Ground-space overlaps and the gap of a 5-state chain with a matrix-product ground state

On an infinite chain with the states |0⟩, |1⟩, |2⟩, |3⟩, |4⟩, Ω has amplitudes ⋯A(s₁)A(s₂)⋯, where
A(0) = [[0,0,1], [2,0,0], [0,1,0]]
A(1) = [[2,0,0], [0,3,0], [0,0,−2]]
A(2) = [[0,0,2], [−1,0,0], [0,−1,0]]
A(3) = [[2,0,0], [0,−1,0], [0,0,−2]]
A(4) = [[0,0,0], [0,0,1], [1,0,0]]
In H = Σhᵢ, each h projects 2 adjacent sites on the kernel of their density matrix in Ω. Bound the bulk gap Δ.

All bounds are rounded outwards (lower ones down, upper ones up). Percentages come from the printed bounds.

The entries of A(s₁)A(s₂) give the 2-site states that occur in Ω:
(1,1): |04⟩ + 4|11⟩ + 4|13⟩ + 2|24⟩ + 4|31⟩ + 4|33⟩
(1,2): |00⟩ − |02⟩ + 2|20⟩ − 2|22⟩
(1,3): −2|01⟩ − 2|03⟩ + 2|10⟩ + 4|12⟩ − 4|21⟩ − 4|23⟩ + 2|30⟩ + 4|32⟩
(2,1): 4|01⟩ + 4|03⟩ + 6|10⟩ − 3|12⟩ − 2|21⟩ − 2|23⟩ − 2|30⟩ + |32⟩ + |44⟩
(2,2): 9|11⟩ − 3|13⟩ − 3|31⟩ + |33⟩ + |40⟩ − |42⟩
(2,3): 2|00⟩ + 4|02⟩ + 3|14⟩ − |20⟩ − 2|22⟩ − |34⟩ − 2|41⟩ − 2|43⟩
(3,1): 2|00⟩ − |02⟩ − 2|14⟩ − 2|20⟩ + |22⟩ − 2|34⟩ + 2|41⟩ + 2|43⟩
(3,2): 3|01⟩ − |03⟩ − 2|10⟩ + 2|12⟩ − 3|21⟩ + |23⟩ − 2|30⟩ + 2|32⟩
(3,3): |04⟩ + 4|11⟩ + 4|13⟩ − |24⟩ + 4|31⟩ + 4|33⟩ + |40⟩ + 2|42⟩
They span 9 of 25 dimensions. Products of length 2 span all 3×3 matrices and 3 sites have exactly 9 zero-energy states. So on any longer stretch those differ only by their end indices, and Ω is the infinite chain's only one.

Lower bounds. Let εₘ be the least nonzero level of m consecutive terms with open ends. Terms more than 1 apart commute, so their products are ≥ 0, and ‖h‖ ≤ 1. Squaring the block and adding its translates, as Knabe did, then gives Δ ≥ (mεₘ − 1)/(m − 1), which no length below makes positive. A semidefinite program also looks for a γ for which H² − γH splits into positive m-term pieces and positive distant products, so Δ ≥ γ.
m | largest matrix | εₘ ≥ | unknowns in the program | γ | seconds
2 | 42 | 0.1277 | 51 | fails (≈ −0.45) | 0.06
3 | 209 | 0.0947 | 2301 | fails (≈ −0.032) | 6

The transfer map E(X) = ΣA(s)XA(s)ᵀ is [[8,0,5], [5,10,1], [1,2,8]] on X₁₁,X₂₂,X₃₃ and [[4,0,0], [3,−4,1], [0,−1,−8]] on X₁₂,X₂₃,X₃₁ (likewise transposed). From (x − 4)²(x − 13)(x² + 12x + 33)²(x² − 13x + 48) = 0 its top eigenvalue is λ = 13, with left eigenvector L = diag(13, 10, 15) and right R = diag(1, 2, 1). The next in modulus is −7.73, so the correlation length is 1.92.

Inner products of n-site ground states are entries of Eⁿ, here block by block:
E²: [[69,10,80], [91,102,43], [26,36,71]]; [[16,0,0], [0,15,−12], [−3,12,63]]
E³: [[682,260,995], [1281,1106,901], [459,502,734]]; [[64,0,0], [45,−48,111], [24,−111,−492]]
They fix δ = ‖G_XY G_YZ − G_XYZ‖, where G projects on the zero-energy states of adjacent stretches X, Y, Z. Following Fannes, Nachtergaele and Werner, cover the chain by blocks XY of m terms, s = |X| = |Z| sites apart. Each is at least εₘ(1 − G), and those projectors add up to an operator with gap at least 1 − 2δ. Averaging over the s placements gives Δ ≥ (s/m)εₘ(1 − 2δ):
2+1+2 sites: δ ≤ 0.783, no bound
2+2+2 sites: δ ≤ 0.528, no bound
Longer blocks need no diagonalization, as H_XYZ ≥ (H_XY + H_YZ)/2 has at least (1 − δ)/2 times the gap of its parts. On 2+2+2 sites δ ≤ 0.528, so ε₅ ≥ 0.0223. Then 3+3+3 sites have δ ≤ 0.331, so Δ ≥ (3/5)·0.0223·0.338 ≥ 0.00452.
Nachtergaele's martingale method instead sorts an excitation by the leftmost site Z at which it leaves the ground space. If YZ has n sites and m terms, X is infinite and δ√n < 1, then Δ ≥ εₘ(1 − δ√n)²/m:
∞+2+1 sites: δ ≤ 0.466, δ√3 ≤ 0.808, Δ ≥ 0.1277·0.192²/2 ≥ 0.00235
∞+3+1 sites: δ ≤ 0.295, δ√4 ≤ 0.59, Δ ≥ 0.0947·0.41²/3 ≥ 0.00530

One site has density matrix [[83,0,−24,0,0], [0,292,0,52,0], [−24,0,92,0,0], [0,52,0,132,0], [0,0,0,0,25]]/624. A single mode Σₓe^(ikx)(Oₓ − ⟨O⟩)Ω is orthogonal to Ω, so Δ is at most its energy f/S, where f and S are the Fourier sums over all x of ⟨O₀†HOₓ⟩ and of the connected Cₓ = ⟨O₀†Oₓ⟩. Cₓ and S come from unrounded values. The 9 best distinct bounds from the |s⟩⟨t|, with k the best multiple of π/2 or π/3 for each O:
O | ⟨O⟩ | C₀, C₁, C₂ | f | k | S | Δ ≤
|1⟩⟨0| | 0 | 83/624, 1/1014, 0.0156 | 0.09688 + 0.003563 cos k | π | 0.1703 | 0.548
|1⟩⟨1| | 73/156 | 0.249, 0.0360, 0.0217 | 0.264 − 0.0426 cos k | 0 | 0.402 | 0.551
|1⟩⟨2| | 0 | 23/156, −41/1014, 0.0250 | 0.1165 + 0.002932 cos k | π | 0.3377 | 0.337
|1⟩⟨3| | 1/12 | 383/1872, 0.0705, 0.0426 | 0.1855 − 0.03216 cos k | 0 | 0.5045 | 0.304
|1⟩⟨4| | 0 | 25/624, −5/338, 15/2197 | 0.0357 − 0.00290 cos k | π | 0.0986 | 0.392
|2⟩⟨3| | 0 | 11/52, −7/338, 0.00891 | 0.217 + 0.0513 cos k | π | 0.304 | 0.546
|3⟩⟨1| | 1/12 | 863/1872, 0.0705, 0.0426 | 0.632 − 0.0932 cos k | 0 | 0.761 | 0.709
|3⟩⟨2| | 0 | 23/156, −7/338, 0.00891 | 0.1763 + 0.02842 cos k | π | 0.2402 | 0.616
|3⟩⟨4| | 0 | 25/624, −5/1014, 20/6591 | 0.04751 + 0.01317 cos k | π | 0.06515 | 0.528
Optimizing a plane wave of one tensor that replaces the A's on 1, 2, 3 sites (36, 180, 900 parameters, 6 s) gives Δ ≤ 0.0836, 0.0712, 0.0678 at k = π, 0, 0.

So 0.00530 ≤ Δ ≤ 0.0678, a width of 92% of the upper bound. Overlapping blocks reach 6.7% of the upper bound, and the martingale method 7.8%.